Sturmian bounds for H₆⁵⁺ as a piece of the body-centred cubic lattice

Nuclei 1–6, each of charge 1, are fixed at (0,2,1), (1,1,0), (1,1,2), (1,1,4), (2,0,1) and (2,2,3), in units of 2.5/√3. An electron in ℝ³, at distances r₁, …, r₆ from them, has H = −½Δ − 1/r₁ − … − 1/r₆ in atomic units. We enclose its ground energy E.

Bounds are rounded outwards (lower ones down, upper ones up), and the ratios Mv/v up for E's lower bound and down for its upper one. Gaps and percentages of −E come from the printed bounds.

The point group Cs makes the sites within {1,5} equivalent. The table gives the distances Rᵢⱼ, the potential of the other charges Zⱼ, and ⟨H⟩ (rounded up) in each nucleus's own 1s orbital. Distances, overlaps and matrices are shown rounded, but used unrounded.
site | to 1 | to 2 | to 3 | to 4 | to 5 | to 6 | Σ Zⱼ/Rᵢⱼ | 1s energy
1 | 0 | 2.5 | 2.5 | 4.79 | 4.08 | 4.08 | 1.50 | −1.97
2 | 2.5 | 0 | 2.89 | 5.77 | 2.5 | 4.79 | 1.53 | −2.00
3 | 2.5 | 2.89 | 0 | 2.89 | 2.5 | 2.5 | 1.89 | −2.35
4 | 4.79 | 5.77 | 2.89 | 0 | 4.79 | 2.5 | 1.34 | −1.82
6 | 4.08 | 4.79 | 2.5 | 2.5 | 4.08 | 0 | 1.50 | −1.97
Site 3 gives E ≤ −2.35, and merging all 6 units of charge gives E ≥ −18.

In the inner product of −½Δ + k²/2, k/rᵢ = Σₙ Pᵢₙ/n, where Pᵢₙ projects on the n² Sturmians of shell n about site i (hydrogen orbitals, all with exponent k). So H ≥ −k²/2 exactly when K = Σ ZᵢPᵢₙ/n is at most k (Birman–Schwinger). Past shell N, replacing 1/n by 1/(N+1) raises K and gives a lower bound on E, while replacing it by 0 gives an upper bound. As Σₙ Pᵢₙ = 1, either leaves a finite matrix.

For N = 1, K ≤ 3 + ½Σ ZᵢPᵢ₁, and that sum's nonzero eigenvalues are those of Mᵢⱼ = S(Rᵢⱼ)Zⱼ, with the overlap S(R) = (1+kR)e^(−kR). For a positive v, the top one lies between the least and greatest (Mv)ᵢ/vᵢ (Collatz–Wielandt). At k = 3.55, S(2.5) = 0.0014 and the rest are under 0.0005. With v = 1 the greatest ratio is 1.005. So K ≤ 3 + 1.005/2 ≤ 3.55, and E ≥ −6.30125.
For the upper bound, K ≥ Σ ZᵢPᵢ₁. At k = 1.37, S(2.5) = 0.144, S(2.89) = 0.095, S(4.08) = 0.025, S(4.79) = 0.011 and S(5.77) = 0.0033. Here are M, with its columns summed over equivalent sites, and a v:
M | 1,5 | 2 | 3 | 4 | 6 | v | Mv/v
1 | 1.025 | 0.144 | 0.144 | 0.011 | 0.025 | 4 | 1.372
2 | 0.288 | 1 | 0.095 | 0.003 | 0.011 | 4 | 1.416
3 | 0.288 | 0.095 | 1 | 0.095 | 0.144 | 5 | 1.430
4 | 0.021 | 0.003 | 0.095 | 1 | 0.144 | 2 | 1.502
6 | 0.049 | 0.011 | 0.144 | 0.144 | 1 | 3 | 1.415
So K reaches 1.372 ≥ 1.37, and E ≤ −0.93845.

More shells, with k tuned, give these bounds in interval arithmetic. Only functions invariant under Cs are needed, as the ground state is positive.
N | functions | tail 6/(N+1) | lower | upper | gap/(−E) | time
1 | 5 | 3 | −6.14 | −0.96 | 213% | 40 ms
2 | 21 | 2 | −3.61 | −1.39 | 91% | 30 ms
3 | 54 | 3/2 | −2.77 | −1.82 | 39% | 40 ms
4 | 110 | 6/5 | −2.54 | −2.15 | 16% | 60 ms
6 | 315 | 6/7 | −2.463 | −2.404 | 2.4% | 0.2 s
8 | 684 | 2/3 | −2.451 | −2.428 | 0.94% | 0.6 s
11 | 1650 | 1/2 | −2.4452 | −2.4362 | 0.37% | 3.7 s
From N = 6 to 11 the gap falls like N^−3.1. The upper bound passes site 3's −2.35 by N = 6. An uncertified Ritz calculation in 294 Gaussians gives −2.4418.

A cut only misprices the weight beyond it. Here, uncertified, are the N = 11 trial state's weights ⟨Pᵢₙ⟩ in percent, the Gaussians' ⟨1/rᵢ⟩ = −∂E/∂Zᵢ, and the same derivative of the N = 2 lower bound.
site | n=1 | 2 | 3 | 4 | 5 | 6 | 7 | n>7 | ⟨1/rᵢ⟩ | at N=2
1 | 5.6 | 13.3 | 26.9 | 31.1 | 16.0 | 3.2 | 1.0 | 2.9 | 0.446 | 1.14
2 | 5.4 | 12.1 | 23.7 | 28.7 | 17.7 | 6.4 | 2.5 | 3.5 | 0.429 | 1.17
3 | 46.1 | 32.4 | 13.8 | 5.4 | 1.1 | 0.3 | 0.3 | 0.6 | 0.927 | 1.45
4 | 1.1 | 4.2 | 13.7 | 26.5 | 27.6 | 15.7 | 5.7 | 5.5 | 0.320 | 0.938
6 | 4.2 | 10.4 | 22.8 | 30.8 | 20.6 | 6.3 | 1.6 | 3.3 | 0.408 | 1.04
So ⟨−½Δ⟩ ≈ −2.442 + 2×0.446 + 0.429 + 0.927 + 0.320 + 0.408 ≈ 0.53. Cutting only some sites from 8 shells to 2 drops the lower bound from −2.451 to −2.701 for {1,5} (10% of −E), −2.631 for {4} (7.4%), −2.583 for {6} (5.4%), −2.580 for {2} (5.3%) and −2.471 for {3} (0.82%).

Taking one nucleus away, with the others fixed, releases its repulsion less the rise in E:
removed | N | new E | repulsion lost | net energy released
1 | 10 | [−2.067, −2.056] | [1.4987, 1.4988] | [1.109, 1.130]
2 | 10 | [−2.0914, −2.0815] | [1.5285, 1.5286] | [1.164, 1.184]
3 | 10 | [−1.822, −1.804] | [1.8928, 1.8929] | [1.251, 1.279]
4 | 10 | [−2.1565, −2.1472] | [1.3374, 1.3375] | [1.039, 1.058]
6 | 12 | [−2.0990, −2.0924] | [1.4987, 1.4988] | [1.145, 1.162]
Losing nucleus 3 provably releases most among these.